An exciton moving across a magnetic field

An electron and a hole with mass ratio m_h/m_e = 3 have pseudomomentum K = 0.5 across a field B = 0.5, which puts their guiding centres K/B = 1 apart. In units with reduced mass and Coulomb coupling 1, their relative motion has H = ½(p + A)² + (3/128)(x − 1)² + (3/128)y² − 1/r, with A = (−0.125y, 0.125x, 0). Enclose E, the second level with even parity under z → −z, in the 3D continuum.

Bounds, including intermediate ones, are rounded outwards (lower ones down, upper ones up). Gaps and percentages come from the printed numbers.

Expanded, H = H₀ − 1/r with H₀ = ½p² + 0.03125ρ² − (3/64)x + 0.125L_z + 3/128, where ρ² = x² + y². Its normal modes have Ω⁴ − (5/32)Ω² + 0.002197 = 0, or Ω = 0.125 and 0.375, and motion along z is free. So its spectrum in the sector starts at E₀ = 0.25.

Giving 0.29p² to the attraction puts its level n = 2 at −0.125/0.58. Then H₀ − 0.29p² has Ω⁴ − 0.08375Ω² + 1.129e-4 = 0, or Ω = 0.03702 and 0.2870; and a classical minimum of −0.01999, so it's at least 0.1420. Together, E ≥ −0.0736.

To prove E ≥ ε, show that H − ε has at most one negative eigenvalue. For a share t of the kinetic energy, write H − ε = [t(p² + λ²)/2 − 1/r] + W. The bracket is diagonal in the Sturmians, which are Coulomb functions with the common exponent λ and ⟨1/r⟩ = 1. Its entries are tλn − 1, with n = radial nodes + ℓ + 1, so only the first few are negative. If W ≥ 0, then W ≥ WP(PWP)⁻¹PW for any projector P (Aronszajn), and with P on a few Sturmians that leaves a finite matrix.

Now P takes all Sturmians with n ≤ N. The upper bound is Rayleigh–Ritz's in the same shells, with its own λ, and both are checked in interval arithmetic.
N | functions | λ | t | lower | upper | gap/binding | seconds, given λ
2 | 4 | 1 | 0.41 | −0.021 | 0.077 | 0.43 | 0.02
3 | 10 | 0.8 | 0.5 | 0.000 | 0.047 | 0.21 | 0.02
5 | 35 | 1.2 | 0.267 | 0.0181 | 0.0265 | 0.037 | 0.04
7 | 84 | 1 | 0.347 | 0.02299 | 0.02429 | 0.0058 | 0.08
10 | 220 | 1.5 | 0.178 | 0.023878 | 0.023939 | 2.7e-4 | 0.4
14 | 560 | 1.5 | 0.178 | 0.0239201 | 0.0239218 | 7.5e-6 | 3
The binding energy obeys 0.2260782 ≤ E₀ − E ≤ 0.2260799, and relative gaps use its lower end. The earlier lower bound falls short of the best upper one by 43% (shared kinetic energy).

Keeping only the lowest angular momenta, at N = 10 and the same λ, with t searched afresh:
max ℓ | its weight in ψ at N = 14 (uncertified) | lower | upper
0 | 0.0653 | −0.19 | 0.26
1 | 0.8326 | −0.042 | 0.051
2 | 0.0656 | 0.002 | 0.036
3 | 0.0300 | 0.0186 | 0.0268
4 | 0.0039 | 0.0220 | 0.0253

The best Ritz function's moments (uncertified) are ⟨1/r⟩ ≈ 0.423, ⟨x²⟩ ≈ 3.82, ⟨y²⟩ ≈ 2.71, ⟨z²⟩ ≈ 3.59, ⟨x⟩ ≈ 1.03 and ⟨L_z⟩ ≈ −0.989.

Other levels, bounded the same way:
sector | level | lower | upper | level − E ≥ | ≤
odd in z | 1 | 0.03453 | 0.03456 | 0.01060 | 0.01064
even in z | 1 | −0.42652 | −0.42651 | −0.45045 | −0.45043

Varying K/B, which leaves E₀ the same:
K/B | binding at least | at most
0.1 | 0.22450 | 0.22451
0.6 | 0.22528 | 0.22529
1 | 0.22607 | 0.22608
1.3 | 0.22624 | 0.22626